A particle in a wavy disc with the harmonics 4, 5 and 6

A hard wall follows (1.25ρ cos t, ρ sin t), with ρ = 1 + 0.1 cos 4t + 0.05 cos 5t − 0.02 cos 6t. Bound the lowest eigenvalue λ of the continuum −∇² inside.

Bounds, including those on the sums u and v, are rounded outwards (lower ones down, upper ones up). Percentages come from the printed bounds.

The area is 1.2580625π, so Faber–Krahn gives λ ≥ 4.596. In polar coordinates, these two sums solve −∇²ψ = k²ψ exactly, for k = 2.16 and 2.3:

u = J₀(2.16r) + 0.01 J₁(2.16r) cos θ + 0.19 J₂(2.16r) cos 2θ − 0.17 J₃(2.16r) cos 3θ + 2.1 J₄(2.16r) cos 4θ + 3.5 J₅(2.16r) cos 5θ − 7.2 J₆(2.16r) cos 6θ
v = J₀(2.3r) − 0.07 J₁(2.3r) cos θ + 0.21 J₂(2.3r) cos 2θ − 0.17 J₃(2.3r) cos 3θ + 1.6 J₄(2.3r) cos 4θ + 2.2 J₅(2.3r) cos 5θ − 6 J₆(2.3r) cos 6θ

Along the part of the wall that symmetry doesn't repeat, with each term rounded to three decimals and left out if that gives zero:

t | r, θ | u on the wall | v on the wall
0° | 1.413, 0.0° | −0.277 + 0.003 + 0.092 − 0.054 + 0.292 + 0.162 − 0.090 = 0.128 | −0.332 − 0.017 + 0.101 − 0.060 + 0.267 + 0.132 − 0.104 = −0.013
15° | 1.313, 12.1° | −0.199 + 0.004 + 0.083 − 0.038 + 0.155 + 0.058 − 0.018 = 0.045 | −0.266 − 0.023 + 0.093 − 0.043 + 0.143 + 0.048 − 0.021 = −0.069
30° | 1.105, 24.8° | 0.009 + 0.005 + 0.053 − 0.009 − 0.021 − 0.031 + 0.020 = 0.026 | −0.069 − 0.031 + 0.062 − 0.010 − 0.020 − 0.026 + 0.024 = −0.070
45° | 0.979, 38.7° | 0.159 + 0.004 + 0.016 + 0.011 − 0.079 − 0.031 + 0.007 = 0.087 | 0.082 − 0.030 + 0.019 + 0.013 − 0.075 − 0.026 + 0.009 = −0.008
60° | 1.020, 54.2° | 0.109 + 0.003 − 0.024 + 0.026 − 0.081 + 0.001 − 0.012 = 0.022 | 0.031 − 0.022 − 0.028 + 0.031 − 0.076 + 0.001 − 0.015 = −0.078
75° | 1.119, 71.5° | −0.006 + 0.002 − 0.066 + 0.028 + 0.038 + 0.059 − 0.009 = 0.046 | −0.084 − 0.011 − 0.076 + 0.032 + 0.036 + 0.049 − 0.011 = −0.065
90° | 1.120, 90.0° | −0.007 − 0.082 + 0.139 + 0.025 = 0.075 | −0.085 − 0.096 + 0.130 + 0.030 = −0.021
105° | 1.020, 108.5° | 0.108 − 0.002 − 0.060 − 0.023 + 0.028 − 0.039 − 0.005 = 0.007 | 0.030 + 0.012 − 0.071 − 0.026 + 0.026 − 0.032 − 0.006 = −0.067
120° | 0.967, 125.8° | 0.174 − 0.003 − 0.022 − 0.023 − 0.067 − 0.009 = 0.050 | 0.098 + 0.023 − 0.026 − 0.027 − 0.063 − 0.011 = −0.006
135° | 1.059, 141.3° | 0.063 − 0.004 + 0.017 − 0.013 − 0.103 + 0.044 + 0.011 = 0.015 | −0.016 + 0.028 + 0.020 − 0.015 − 0.098 + 0.037 + 0.013 = −0.031
150° | 1.208, 155.2° | −0.101 − 0.004 + 0.057 + 0.011 − 0.028 + 0.046 + 0.033 = 0.014 | −0.176 + 0.026 + 0.065 + 0.012 − 0.027 + 0.038 + 0.039 = −0.023
165° | 1.281, 167.9° | −0.171 − 0.004 + 0.082 + 0.036 + 0.143 − 0.052 − 0.016 = 0.018 | −0.241 + 0.025 + 0.093 + 0.041 + 0.133 − 0.043 − 0.019 = −0.011
180° | 1.288, 180.0° | −0.177 − 0.004 + 0.091 + 0.046 + 0.219 − 0.109 − 0.055 = 0.011 | −0.247 + 0.025 + 0.102 + 0.051 + 0.203 − 0.090 − 0.064 = −0.020

A fine grid with a bound on the second derivative proves u ≥ 0.0036 and v ≤ −0.0049 on the whole wall. As v(0) = 1, a nodal domain of v lies inside, so λ ≤ 2.3² = 5.29. If u were negative somewhere inside, that nodal domain would have the level 2.16², and so by Faber–Krahn an area of at least 1.239π. For r ≤ 0.15, |Jₘ(x)| ≤ (x/2)ᵐ/m! gives u ≥ J₀(0.324) − 0.005 > 0. The remaining area 1.2355625π is too small. So u is positive, and by Barta λ ≥ 2.16² = 4.6656. Linear programs for the coefficients, which must leave a margin for the gaps in the grid, give:

highest order | lower | upper | gap/upper | time
0 | 2.89 | 6.21 | 53% | 0.1 s
1 | 3.16 | 6.16 | 49% | 0.2 s
2 | 3.84 | 6.06 | 37% | 0.2 s
4 | 4.47 | 5.48 | 18% | 0.4 s
7 | 4.71 | 5.23 | 9.9% | 0.6 s
11 | 4.86 | 5.07 | 4.1% | 0.8 s
17 | 4.925 | 5.006 | 1.6% | 1.1 s

The best lower bound, 4.925, beats Faber–Krahn by 7.2%.